An electron in a tetragonal nanocrystal with 12 facets

In nm, the crystal is cut out by x + y ≤ 7 and x + z ≤ 5, with their images under all sign changes and the exchange of x and y. Bound the lowest eigenvalue λ of the continuum −∇² with hard walls, and the confinement energy 38.1λ/m meV for an effective mass of m = 0.067 electron masses.

Bounds are rounded outwards (lower ones down, upper ones up). Gaps, percentages and energies in meV come from the printed bounds.

facet | copies | corners | area | distance from (0, 0, 0) | copies×area/distance
x + y = 7 | 4 | (7/2, 7/2, −3/2), (2, 5, 0), (7/2, 7/2, 3/2), (5, 2, 0) | 9√2/2 | 7√2/2 | 36/7
x + z = 5 | 8 | (7/2, −7/2, 3/2), (5, −2, 0), (5, 2, 0), (7/2, 7/2, 3/2), (0, 0, 5) | 41√2/2 | 5√2/2 | 328/5

The volume is 42 + 820/3 = 946/3, and a ball of that volume has a lower level (Faber–Krahn), so λ ≥ 0.5535. A trial state that is constant on scaled copies of the surface gives λ ≤ π²Σ(area/distance)/(3×volume) ≈ π²×70.743/(3×315.33), at most 0.7381.

The section at height z or −z has the area S = 82 − 16z − 4z² for 0 ≤ z ≤ 3/2 and 100 − 40z + 4z² for 3/2 ≤ z ≤ 5. By Faber–Krahn in the plane it costs at least V = (2.4048255…)²π/S, so the lowest level of −f″ + Vf is a lower bound. With each slab's least V, integrate −f″ + Vf = 0.489f downwards from f(5) = 0:

down to z | largest S | V ≥ | −f′/f
4.75 | 0.2500 | 72.6 | 8.74
4.5 | 1.000 | 18.1 | 4.57
4.25 | 2.250 | 8.07 | 3.12
4 | 4.000 | 4.54 | 2.36
3.75 | 6.250 | 2.90 | 1.88
3.5 | 9.000 | 2.01 | 1.54
3.25 | 12.25 | 1.48 | 1.30
3 | 16.00 | 1.13 | 1.10
2.75 | 20.25 | 0.897 | 0.945
2.5 | 25.00 | 0.726 | 0.813
2.25 | 30.25 | 0.600 | 0.699
2 | 36.00 | 0.504 | 0.598
1.75 | 42.25 | 0.430 | 0.507
1.5 | 49.00 | 0.370 | 0.424
1.25 | 55.75 | 0.325 | 0.346
1 | 62.00 | 0.293 | 0.273
0.75 | 67.75 | 0.268 | 0.203
0.5 | 73.00 | 0.248 | 0.136
0.25 | 77.75 | 0.233 | 0.069
0 | 82.00 | 0.221 | 0.0018

With no node and f still growing at the middle, λ ≥ 0.489. Among states even under x → −x, y → −y and z → −z, Liu's Crouzeix–Raviart bound (9788 faces) puts the first two levels above 0.585 and 1.59. Given the second, Lehmann–Goerisch turns each Ritz upper bound into a lower one, here with polynomials on 65 tetrahedra:

degree | functions | lower | upper | gap/upper | time
2 | 92 | 0.6125 | 0.6211 | 1.4% | 20 ms
3 | 302 | 0.61565 | 0.61592 | 0.044% | 30 ms
4 | 708 | 0.615746 | 0.615790 | 0.0071% | 70 ms
6 | 2368 | 0.6157644 | 0.6157691 | 0.00076% | 0.4 s

With 0.6157644 ≤ λ ≤ 0.6157691, the energy is 350.158 to 350.162 meV, of which Faber–Krahn proves 90% and the slices 79%. The lowest level that is odd under x → −x lies in [1.17555, 1.17572], by the same method, so it is 318.32 to 318.43 meV higher. The lowest level that is odd under z → −z lies in [1.36986, 1.37013], by the same method, so it is 428.81 to 428.98 meV higher.